The C2–C16 π bond order in the resorufin anion from density matrices under an energy cap

The resorufin anion, C₁₂H₆NO₃⁻, has the SMILES O=c1ccc2nc3ccc([O-])cc3oc-2c1, whose order numbers its heavy atoms. It is held planar, with these (y, z) in Å and their images under y → −y: O1 (−4.74, −1.34), C2 (−3.65, −0.73), C3 (−3.59, 0.74), C4 (−2.41, 1.42), C5 (−1.15, 0.74), N6 (0, 1.43), C12 (2.36, −1.41), C13 (1.19, −0.70), O14 (0, −1.39). Hydrogens lie on the outer bisectors, with C–H = 1.09 Å. Ĥ is the Coulomb Hamiltonian of 8 of its 18 valence π electrons (102 electrons in all are frozen) in 8 orbitals: π₆² π₇² π₈² π₉² of Hartree–Fock (RHF) in 6-31G, and the lowest 4 of the 7 virtual π combinations closest to the STO-3G space. Its rounded integrals define a finite-basis problem, not the continuum one. Energies are in mEh, with totals counted from E(RHF) = −736.647 Eh. The Fock levels are π₆ −262, π₇ −247 (19% each on C3 and C9), π₈ −208 (25% each on C12 and C16), π₉ −124 (19% each on C5 and C7), π₁₀ 190 (27% on N6), π₁₁ 327 (19% each on C13 and C15), π₁₂ 354 (19% each on C4 and C8) and π₁₃ 367 (13% each on C4 and C8). Percentages are uncertified weights of orbitals on atoms and, below, of vectors in excitations i → a of the RHF determinant (only the largest are listed).

ψ is the lowest of 900 ¹A₁ states (in C₂v), and A is the C2–C16 π bond order, ½(u†v + v†u) summed over spin, for their atomic p_x orbitals u and v, averaged over its C₂v images. Operators are projected on these states. Atomic orbitals are the valence STO-3G functions, projected on all valence π orbitals, inactive ones included, and Löwdin-orthogonalized. Enclose ⟨A⟩ in ψ by semidefinite programs over the 580 elements of the one- and two-electron density matrices, given the electron number N, the spin S and an upper bound U on the energy. Bounds are rounded outwards. Widths are taken from the printed bounds; other table entries, intermediate steps and diagnostics use unrounded values.

The one-electron matrix of A has the rounded eigenvalues −0.1094, −0.0594, 0 (×4), 0.0961, 0.1373, and the frozen electrons add 0.3199. Filling the unrounded ones from either end with 4 pairs gives A₋ = −0.018 ≤ A ≤ A₊ = 0.787. Shell by shell, RHF gives 0.31987 (frozen electrons) + 2×0.00127 (π₆) + 2×0.00025 (π₇) + 2×0.01205 (π₈) + 2×0.03816 (π₉) ≈ 0.4233. Every state has ⟨O†O⟩ ≥ 0 for O ~ aa (D), a†a† (Q) and a†a (G), and ⟨O†O + OO†⟩ ≥ 0 for aaa (T1) and a†aa (T2). For O ~ a†a that keep its spin and spatial symmetry, the eigenstate ψ also obeys 12 Brillouin equations ⟨[Ĥ, O]⟩ = 0 (B) and, being the lowest, stability, ⟨[O†, [Ĥ, O]]⟩ ≥ 0 (St). So ⟨A⟩ lies between the extremes of A over all density matrices that pass these tests and have ⟨Ĥ⟩ ≤ U; no gap is needed. With U = −46.64, from full CI, verified dual solutions give these intervals, whose widths are in units of 0.00428, the distance from RHF's 0.42334 to the uncertified true 0.41906:
conditions | largest block | seconds | energy ≥ | ⟨A⟩ | width
D and occupations ≤ 2 | 20 | 0.69 | −1699 | [−0.018, 0.787] | 190
DQ | 20 | 0.97 | −583 | [0.179, 0.615] | 100
DQG | 32 | 2.5 | −59 | [0.363, 0.478] | 27
DQG + B | 32 | 2.0 | −59 | [0.402, 0.437] | 8.2
DQG + T1 + T2 | 256 | 90 | −47.02 | [0.408, 0.430] | 5.1
DQG + T1 + T2 + B | 256 | 97 | −47.02 | [0.4170, 0.4212] | 0.98

B removes 70% of the DQG width. It cannot raise the energy bound, since the relaxed set is closed under orbital rotations. T1 and T2 take the distance from that bound to U from 12.36 to 0.38, for which a square-root law predicts a width of 0.115×√(0.38/12.36) ≈ 0.020; it is 0.022. Keeping occupations between 0 and 2, DQG + B gives [0.398, 0.443] without D, [0.399, 0.442] without Q and [0.212, 0.580] without G.

On states of this N and S, with the squares O†O sorted by O's spin, the DQG certificates read, with rounded multipliers, A − 0.363 ⪰ 0.00235(U − Ĥ) + squares, whose mean in ψ includes 49% from singlet G, 19% from triplet G and 13% from singlet D; and 0.478 − A ⪰ 0.00237(U − Ĥ) + squares, whose mean in ψ includes 40% from singlet G, 24% from triplet G and 14% from singlet Q. DQG's extreme one-electron density matrices (uncertified) differ most in:
element | of A | at the minimum | in ψ | at the maximum
π₈–π₁₀ | 0.0642 | −0.215 | −0.051 | 0.124
π₉–π₁₁ | 0.0591 | −0.099 | 0.022 | 0.180
π₆–π₁₂ | 0.0455 | −0.094 | 0.002 | 0.105
π₆–π₁₁ | 0.0525 | −0.108 | −0.010 | 0.058
The minimum has |⟨[Ĥ, O]⟩| = 97 for the rotation of π₈ into π₁₀, and a violated doublet T2 condition, led by a†(π₁₁) a(π₁₁) a(π₁₀). The maximum has |⟨[Ĥ, O]⟩| = 100 for the rotation of π₈ into π₁₀, and a violated doublet T2 condition, led by a†(π₁₁) a(π₁₁) a(π₉).

Looser caps give these intervals, beside the extremes over genuine states under the same cap:
cap U | all ¹A₁ states (uncertified) | DQG | DQG + B | DQG + B + St
none | – | [−0.018, 0.787] | [0.059, 0.756] | [0.148, 0.671]
0 (RHF) | [0.307, 0.532] | [0.294, 0.547] | [0.374, 0.463] | [0.374, 0.463]
−44.1 (CISD) | [0.393, 0.445] | [0.357, 0.484] | [0.400, 0.439] | [0.400, 0.439]
−46.64 (full CI) | [0.4174, 0.4207] | [0.363, 0.478] | [0.402, 0.437] | [0.402, 0.437]

Under the RHF and CISD caps, DQG + B gives a narrower interval than perfect knowledge of which density matrices belong to states would. With no cap, B and St leave 65% of DQG's interval, and B alone 87%. The RHF value, 0.42334, is first excluded by DQG + T1 + T2 + B, and that proves that correlation in this space lowers ⟨A⟩ by 0.0021 to 0.0064.